Weighted clusters for the spin-1 bilinear-biquadratic model on the diamond-decorated square lattice, J = (1, 1), b = −2

Spins 1 sit on the infinite square lattice with every bond replaced by a bonded pair of sites, each joined to both its ends. Its 2D cell has five sites (A, B1 to B4), and B1(0,−1) is B1 shifted by (0,−1) cells. Each cell's ten bonds form two symmetry classes:
class 1, J₁ = 1: A–B1, A–B1(0,−1), A–B2, A–B2(0,−1), A–B3, A–B3(1,0), A–B4, A–B4(1,0) (making a connected net)
class 2, J₂ = 1: B1–B2, B3–B4 (making dimers)
H = Σ J [Sᵢ·Sⱼ + b (Sᵢ·Sⱼ)²] counts each bond once, with b = −2 and ħ = 1. Bound the ground-state energy per site, e.

Bounds are rounded outwards (lower ones down, upper ones up), and a tiny safety margin can shift even round values. Gaps and percentages come from the printed numbers.

Let c₁, c₂ be the means of ⟨S·S⟩ over each class and q₁, q₂ those of ⟨(S·S)²⟩ over each class. Then e = 1.6 c₁ + 0.4 c₂ − 3.2 q₁ − 0.8 q₂. One bond has S·S = −2, −1, 1 at total spin 0, 1, 2, with levels −10, −3, −1. Term by term, e ≥ −2 × 10 = −20.0000.

Any state bounds e from above. These repeat a unit along the given cell vectors, perhaps with commuting or disjoint gates on top, so that interval arithmetic can evaluate them on the infinite lattice.
optimized unit | repeated by | e ≤
five unentangled spins | (1,0) (0,1) | −8.4 + 10⁻⁶
one 10-site cluster | (1,0) (0,2) | −9.6586
one 10-site cluster joined by two 3-site gates | (1,1) (1,−1) | −9.8693

For Anderson's cluster bound, spread one cell's total couplings, 8 for c₁, 2 for c₂, −16 for q₁ and −4 for q₂, over the matching terms in a cluster, to make an operator W. Averaged over its symmetry copies, ⟨W⟩ = 5e in the ground state, so e ≥ λ/5 for its lowest eigenvalue λ. The weights can be tuned, and other terms added with weights that cancel over equivalent places, since neither changes that average. These are six of 31 clusters tried with tuned weights, each the best trade-off of bound and simplicity in its size range, except V, picked as a weaker contrast:
I, A with three of its eight neighbours: A, B1(0,−1), B2(0,−1), B1
II, a triangle with two of its seven neighbours: A, B1, B2, B1(0,−1), B2(0,−1)
III, a triangle with four of its seven neighbours: A, B1, B2, B3, B4, B3(1,0), B4(1,0)
IV, A with seven of its eight neighbours: A, B1(0,−1), B2(0,−1), B1, B3, B3(1,0), B4, B4(1,0)
V, a class-2 bond with its two neighbours and four further sites: B1, B2, A, A(0,1), B1(0,1), B1(0,−1), B2(0,1), B2(0,−1)
VI, A with its eight neighbours: A, B1, B2, B3, B4, B1(0,−1), B2(0,−1), B3(1,0), B4(1,0)

The table has certified lower bounds on e, with the number of free weights in brackets. The gap is from a row's best bound to the best trial state's energy, relative to 4.5360, that state's depth below the infinite-temperature energy −16/3.
cluster | sites | bonds by class | equal weights | tuned weights | added pair terms | added four-site terms | gap | seconds
I | 4 | 3+1 | −12.7378 | −12.0001 (4) | none free | none free | 47% | <0.1
II | 5 | 4+2 | −11.1829 | none free | none free | none free | 29% | <0.1
III | 7 | 6+3 | −10.6136 | −10.6136 (4) | none free | −10.6136 (7) | 16% | 0.2
IV | 8 | 7+3 | −10.7331 | −10.5195 (10) | −10.3525 (24) | −10.3464 (99) | 11% | 26
V | 8 | 8+3 | −11.3351 | −11.0205 (4) | none free | −11.0193 (7) | 25% | 0.7
VI | 9 | 8+4 | −10.2953 | none free | none free | not run | 9.4% | 0.3
The 7 sites of III beat the 8 of V by 0.4057.

Number the sites of VI from 1 to 9. Equal weights put 1 for c₁ on 1–2, 1–3, 1–4, 1–5, 1–6, 1–7, 1–8, 1–9; 0.5 for c₂ on 2–3, 4–5, 6–7, 8–9; −2 for q₁ on 1–2, 1–3, 1–4, 1–5, 1–6, 1–7, 1–8, 1–9; −1 for q₂ on 2–3, 4–5, 6–7, 8–9. For total Sᶻ = 0, 1, 2, 3, 4, W's lowest levels are −51.4761, −51.4761, −49.4683, −49.4683, −47.7652, and no other sector goes below the least of them. Interval Cholesky factorization proves W ≥ −51.4761, so e ≥ −10.2953.

So −10.2953 ≤ e ≤ −9.8693, which is 1.4693 to 1.8953 below the unentangled state's −8.4. Diagonalizing 10 sites with periods (1,1) (1,−1) gives an uncertified −10.2952.
uncertified mean | optimum of cluster VI | best trial state | difference × coefficient in e
c₁ | −0.2751 | −0.2763 | −0.0019
c₂ | −1.2437 | −1.0825 | 0.0645
q₁ | 2.1133 | 2.0401 | 0.2342
q₂ | 3.2437 | 3.0825 | 0.1290
The last column adds up to 0.4258, which differs from cluster VI's gap of 0.4260 owing to rounding.

Retuning cluster IV, without added terms, at other values of b gives these bounds, beside its uncertified means:
b | e ≥ | c₁ | c₂ | q₁ | q₂
−3.5 | −17.6812 | −0.30 | −1.21 | 2.18 | 3.21
−3 | −15.2929 | −0.30 | −1.21 | 2.18 | 3.21
−2.5 | −12.9055 | −0.30 | −1.22 | 2.18 | 3.22
−1.5 | −8.1360 | −0.31 | −1.25 | 2.16 | 3.25
−1 | −5.7577 | −0.31 | −1.27 | 2.15 | 3.27
0 | −1.4612 | −0.86 | −0.23 | 1.80 | 1.00
Used as a trial state at another b, the original ground state has energy e + (1.6 q₁ + 0.4 q₂)(b + 2), which can't be below that row's bound. Since e ≤ −9.8693, b = 0 gives 1.6 q₁ + 0.4 q₂ ≥ (−1.4612 + 9.8693)/2 ≥ 4.204 and b = −3.5 gives 1.6 q₁ + 0.4 q₂ ≤ (−17.6812 + 9.8693)/(−1.5) ≤ 5.208.